The best order of 8 unequal inverse-square repellers in a linear harmonic trap

8 classical particles move on the x axis: 3 of kind A (charge q = 3, trap energy 1.5x²), 4 of kind B (charge q = 4, trap energy 2x²) and 1 of kind C (charge q = 9, trap energy 4.5x²). A pair at distance r adds qq′/r². Find the order in the ground state, and enclose its energy E₀.

Bounds, including the cost of other orders, are rounded outwards (lower ones down, upper ones up), and the closest rival's energy down and its slack up. Percentages come from the printed bounds.

Clusters first. Write each trap energy as kx²/2. The k total 34, so Lagrange's identity bounds the trap energy below by Σ_pairs kk′r²/68, and each pair can be minimized alone.
pair | number | energy | best r | minimum
AA | 3 | (9/68)r² + 9/r² | 2.872 | 2.1828
AB | 12 | (3/17)r² + 12/r² | 2.872 | 2.9104
AC | 3 | (27/68)r² + 27/r² | 2.872 | 6.5485
BB | 6 | (4/17)r² + 16/r² | 2.872 | 3.8806
BC | 4 | (9/17)r² + 36/r² | 2.872 | 8.7313
So E₀ ≥ 119.32. The sum of a triple's three such pair energies has the minimum (certified as below) AAA 8.020 (×1), ABA 9.625 (×12), ACA 17.257 (×3), ABB 11.761 (×18), ACB 20.750 (×12), BBB 14.258 (×4), BCB 24.658 (×6). Each pair lies in 6 triples, and dividing the total by 6 gives E₀ ≥ 140.16. The 70 clusters of 4, divided by 15, give 160.78. The 56 clusters of 5, divided by 20, give 177.84.

In a fixed order each pair energy is convex in x′ − x, so it lies above its tangent at trial positions, a constant force 2qq′/r³. The particles then decouple. With G the net force on one from the others, minimizing kx²/2 − Gx gives E ≥ E_trial − Σ (kx − G)²/(2k) for that whole order. Take AABBCBBA at −4.48, −3.277, −2.148, −1.012, 0.383, 1.818, 3.033, 4.354. For each later particle, a row gives the distance, the pair energy and the force on that particle.
A₁ | 1.203, 6.21887, 10.339 | 2.332, 2.2066, 1.892 | 3.468, 0.99775, 0.575 | 4.863, 1.14171, 0.47 | 6.298, 0.30254, 0.096 | 7.513, 0.2126, 0.057 | 8.834, 0.11533, 0.026
A₂ | 1.129, 9.41442, 16.677 | 2.265, 2.33908, 2.065 | 3.66, 2.01559, 1.101 | 5.095, 0.46227, 0.181 | 6.31, 0.30139, 0.096 | 7.631, 0.15455, 0.041
B₃ | 1.136, 12.39833, 21.828 | 2.531, 5.61977, 4.441 | 3.966, 1.01722, 0.513 | 5.181, 0.59606, 0.23 | 6.502, 0.28385, 0.087
B₄ | 1.395, 18.49925, 26.522 | 2.83, 1.99778, 1.412 | 4.045, 0.97787, 0.483 | 5.366, 0.41675, 0.155
C₅ | 1.435, 17.48231, 24.366 | 2.65, 5.12638, 3.869 | 3.971, 1.71224, 0.862
B₆ | 1.215, 10.83846, 17.841 | 2.536, 1.86588, 1.472
B₇ | 1.321, 6.87663, 10.411
particle | G | kx | slack
A₁ | −13.455 | −13.44 | 3.8×10⁻⁵
A₂ | −9.822 | −9.831 | 1.4×10⁻⁵
B₃ | −8.53 | −8.592 | 0.00048
B₄ | −4.104 | −4.048 | 0.00039
C₅ | 3.437 | 3.447 | 5.6×10⁻⁶
B₆ | 7.255 | 7.272 | 3.6×10⁻⁵
B₇ | 12.165 | 12.132 | 0.00014
A₈ | 13.054 | 13.062 | 1.1×10⁻⁵
The rows' pair energies sum to 11.1954 + 14.6873 + 19.91523 + 21.89165 + 24.32093 + 12.70434 + 6.87663, and the trap adds 111.59429. The minimum for AABBCBBA is therefore in [223.1846, 223.1858].

trial for AABBCBBA | lower | upper | gap/E₀
equal spacing 1.3 from −4.75, matched to the equilibrium | 167 | 227 | 27%
equilibrium rounded to 0.1 | 215.3 | 223.5 | 3.7%
equilibrium rounded to 0.01 | 223.07 | 223.19 | 0.054%
equilibrium rounded to 0.001 | 223.1846 | 223.1858 | 0.00054%
Measured from the final upper bound, the cluster bounds leave 47%, 37%, 28% and 20%.

The closest rival, AABCBBBA, taken at −4.41, −3.2, −2.05, −0.6, 0.79, 1.91, 3.11, 4.42, has the unbalanced forces −0.081, 0.214, −0.045, −0.133, −0.246, 0.444, −0.24, 0.017, so it can't go below its energy less its slack, 223.416 − 0.050 = 223.366. Certifying all 140 orders (up to reflection) at their equilibria, in interval arithmetic, took 0.3 s. The table has the lowest 14 and the highest two.
rank | order | spacings | E, at least
1 | AABBCBBA | 1.20, 1.13, 1.14, 1.40, 1.44, 1.22, 1.32 | 223.1856
2 | AABCBBBA | 1.21, 1.15, 1.45, 1.39, 1.12, 1.20, 1.31 | 223.414
3 | ABABCBBA | 1.30, 1.10, 1.04, 1.39, 1.43, 1.21, 1.32 | 224.031
4 | ABACBBBA | 1.32, 1.12, 1.35, 1.39, 1.12, 1.20, 1.31 | 224.037
5 | ABBACBBA | 1.31, 1.19, 1.04, 1.29, 1.43, 1.21, 1.32 | 224.23
6 | AABBCBAB | 1.20, 1.13, 1.13, 1.39, 1.43, 1.12, 1.24 | 224.60
7 | AABCBBAB | 1.21, 1.15, 1.45, 1.39, 1.12, 1.10, 1.23 | 224.89
8 | AAABCBBB | 1.20, 1.03, 1.06, 1.40, 1.42, 1.19, 1.35 | 225.03
9 | AABBCABB | 1.20, 1.13, 1.13, 1.39, 1.33, 1.10, 1.35 | 225.14
10 | AABACBBB | 1.20, 1.12, 1.05, 1.30, 1.42, 1.19, 1.35 | 225.25
11 | AABBBCBA | 1.20, 1.12, 1.12, 1.09, 1.39, 1.55, 1.34 | 225.36
12 | ABABCBAB | 1.30, 1.10, 1.04, 1.39, 1.43, 1.12, 1.24 | 225.45
13 | ABACBBAB | 1.32, 1.12, 1.34, 1.39, 1.12, 1.10, 1.23 | 225.51
14 | ABBBCAAB | 1.31, 1.19, 1.12, 1.39, 1.34, 1.03, 1.24 | 225.51
139 | BBAAABBC | 1.31, 1.05, 0.91, 0.89, 0.96, 1.08, 1.47 | 243.42
140 | BBBAAABC | 1.32, 1.14, 0.98, 0.88, 0.89, 0.99, 1.46 | 243.89
The first equilibrium's energy is at most 223.1857. So 223.1856 ≤ E₀ ≤ 223.1857, and the ground state is AABBCBBA. Any inequivalent order costs at least 0.22 more, about 0.099% of E₀.